A ring of 16 squares around 1/6 of a flux quantum

A B C D ·
E ○ F G H
I J K · ·
L M N · ·
O P · · ·

A flux f = 1/6 threads the hole ○, and the lettered unit squares are field-free, with Neumann walls. Bound the lowest eigenvalue λ₁ of the continuum magnetic Laplacian.

Bounds, including those on the difference between two levels, are rounded outwards (lower ones down, upper ones up). Gaps and that difference come from the printed bounds.

For an upper bound, let ψ have constant modulus, and let its phase change only across the strips from the hole to the outside: B and E of length 1; FGH and JMP of length 3. They add like resistors, to Σ1/length = 8/3, so λ₁ ≤ (π/3)²/(16×8/3) ≤ 0.0258.

From below, split ψ into its means on the squares and a remainder, which costs at least π². That gives 1/λ₁ ≤ 1/a + 1/π², where a is the lowest level of the squares' graph Laplacian, with the phase π/3 on IJ, LM and OP. Less 0.00955, that matrix has these Gaussian pivots:

square | neighbours | diagonal | pivot
A | B E | 1.99045 | 1.990
B | A C | 1.99045 | 1.488
C | B D F | 2.99045 | 2.318
D | C G | 1.99045 | 1.559
E | A I | 1.99045 | 1.256
F | C G K | 2.99045 | 2.412
G | D F H | 2.99045 | 1.652
H | G | 0.99045 | 0.385
I | E J L | 2.99045 | 2.148
J | I K M | 2.99045 | 2.525
K | F J N | 2.99045 | 1.679
L | I M O | 2.99045 | 2.401
M | J L N P | 3.99045 | 2.847
N | K M | 1.99045 | 0.773
O | L P | 1.99045 | 1.363
P | M O | 1.99045 | 2.6×10⁻⁵

All 16 are positive, so a > 0.00955 and λ₁ ≥ 0.00954. On Crouzeix–Raviart triangles of diameter h:

h | edges | Liu's bound | linear Ritz | gap/Ritz | time
1 | 108 | 0.0106 | 0.0139 | 24% | 10 ms
1/2 | 408 | 0.0114 | 0.0128 | 11% | 30 ms
1/4 | 1584 | 0.01179 | 0.01233 | 4.4% | 50 ms
1/8 | 6240 | 0.01194 | 0.01216 | 1.8% | 0.3 s

Given Liu's bound on a higher level, Lehmann–Goerisch with quartic elements encloses two.

f | graph bound | given | λ₁ | λ₂ | strips' bound
1/10 | 0.00346 | λ₃ ≥ 0.526 | 0.004395 to 0.004396 | 0.2505 to 0.2506 | 3π²/3200 ≤ 0.00926
1/6 | 0.00954 | λ₃ ≥ 0.529 | 0.01205 to 0.01206 | 0.2371 to 0.2372 | π²/384 ≤ 0.0258
1/5 | 0.0135 | λ₃ ≥ 0.532 | 0.01718 to 0.01719 | 0.2286 to 0.2287 | 3π²/800 ≤ 0.0371
3/10 | 0.0294 | λ₃ ≥ 0.539 | 0.03695 to 0.03696 | 0.1983 to 0.1984 | 27π²/3200 ≤ 0.0833
2/5 | 0.0479 | λ₃ ≥ 0.544 | 0.05973 to 0.05975 | 0.1676 to 0.1677 | 3π²/200 ≤ 0.149
9/20 | 0.0557 | λ₃ ≥ 0.545 | 0.06888 to 0.06889 | 0.1562 to 0.1563 | 243π²/12800 ≤ 0.188
1/2 | 0.0590 | λ₃ ≥ 0.545 | 0.07261 to 0.07263 | 0.1517 to 0.1519 | 3π²/128 ≤ 0.232

At f = 1/2 they avoid crossing by 0.0790 to 0.0793, and the lower quartic state has these probabilities, in percent and uncertified:

 0.1  0.7  3.6  5.5    ·
 1.9    ○  5.6  6.4  7.1
 5.9  7.4  7.8    ·    ·
 8.8  9.2  9.2    ·    ·
10.4 10.4    ·    ·    ·